Confinement by zero-point motion across flat valleys

A particle in four dimensions has H = −∇² + V with V = 18x²u² + 18y²z² + 2z²u² (ħ²/2m = 1). E₀ is its lowest energy. V vanishes along every axis. Show that the spectrum is discrete all the same, and enclose E₀.

Bounds are rounded outwards (lower ones down, upper ones up), and the constant 1.018 is rounded down. Percentage gaps come from the rounded numbers as printed.

Split each term 2kx²y² of V into equal halves. One borrows a share s of y's kinetic energy, with −s∂²/∂y² + kx²y² ≥ √(sk)|x|, and the other borrows likewise from x. What is left separates, and −μ∂²/∂x² + g|x| ≥ 1.018(μg²)^(1/3) by the first zero of Ai′. That operator has a discrete spectrum, so H has too.

Let x lend 9/16, y lend 9/16, z lend 1/4 and u lend 1/4 to each term that contains it. Then
  x: μ = 1 − (9/16) = 7/16, g = √((1/4)·9) = 3/2, μg² = 63/64
  y: μ = 1 − (9/16) = 7/16, g = √((1/4)·9) = 3/2, μg² = 63/64
  z: μ = 1 − 2(1/4) = 1/2, g = √((9/16)·9) + √((1/4)·1) = 9/4 + 1/2 = 11/4, μg² = 121/32
  u: μ = 1 − 2(1/4) = 1/2, g = √((9/16)·9) + √((1/4)·1) = 9/4 + 1/2 = 11/4, μg² = 121/32
so E₀ ≥ 1.018[(63/64)^(1/3) + (63/64)^(1/3) + (121/32)^(1/3) + (121/32)^(1/3)] > 5.19.

Upper bound. Let ψ² be Gaussian with variances (α, β, δ, ε) and mean 0, so that its kinetic energy is 1/(4α) + 1/(4β) + 1/(4δ) + 1/(4ε). Here ⟨V⟩ = 18αε + 18βδ + 2δε. With α = 1/4, β = 1/4, δ = 1/4 and ε = 1/4, E₀ ≤ (1 + 1 + 1 + 1) + (9/8 + 9/8 + 1/8) = 51/8 < 6.38.

So 5.19 ≤ E₀ ≤ 6.38, a gap of 19% of the upper bound.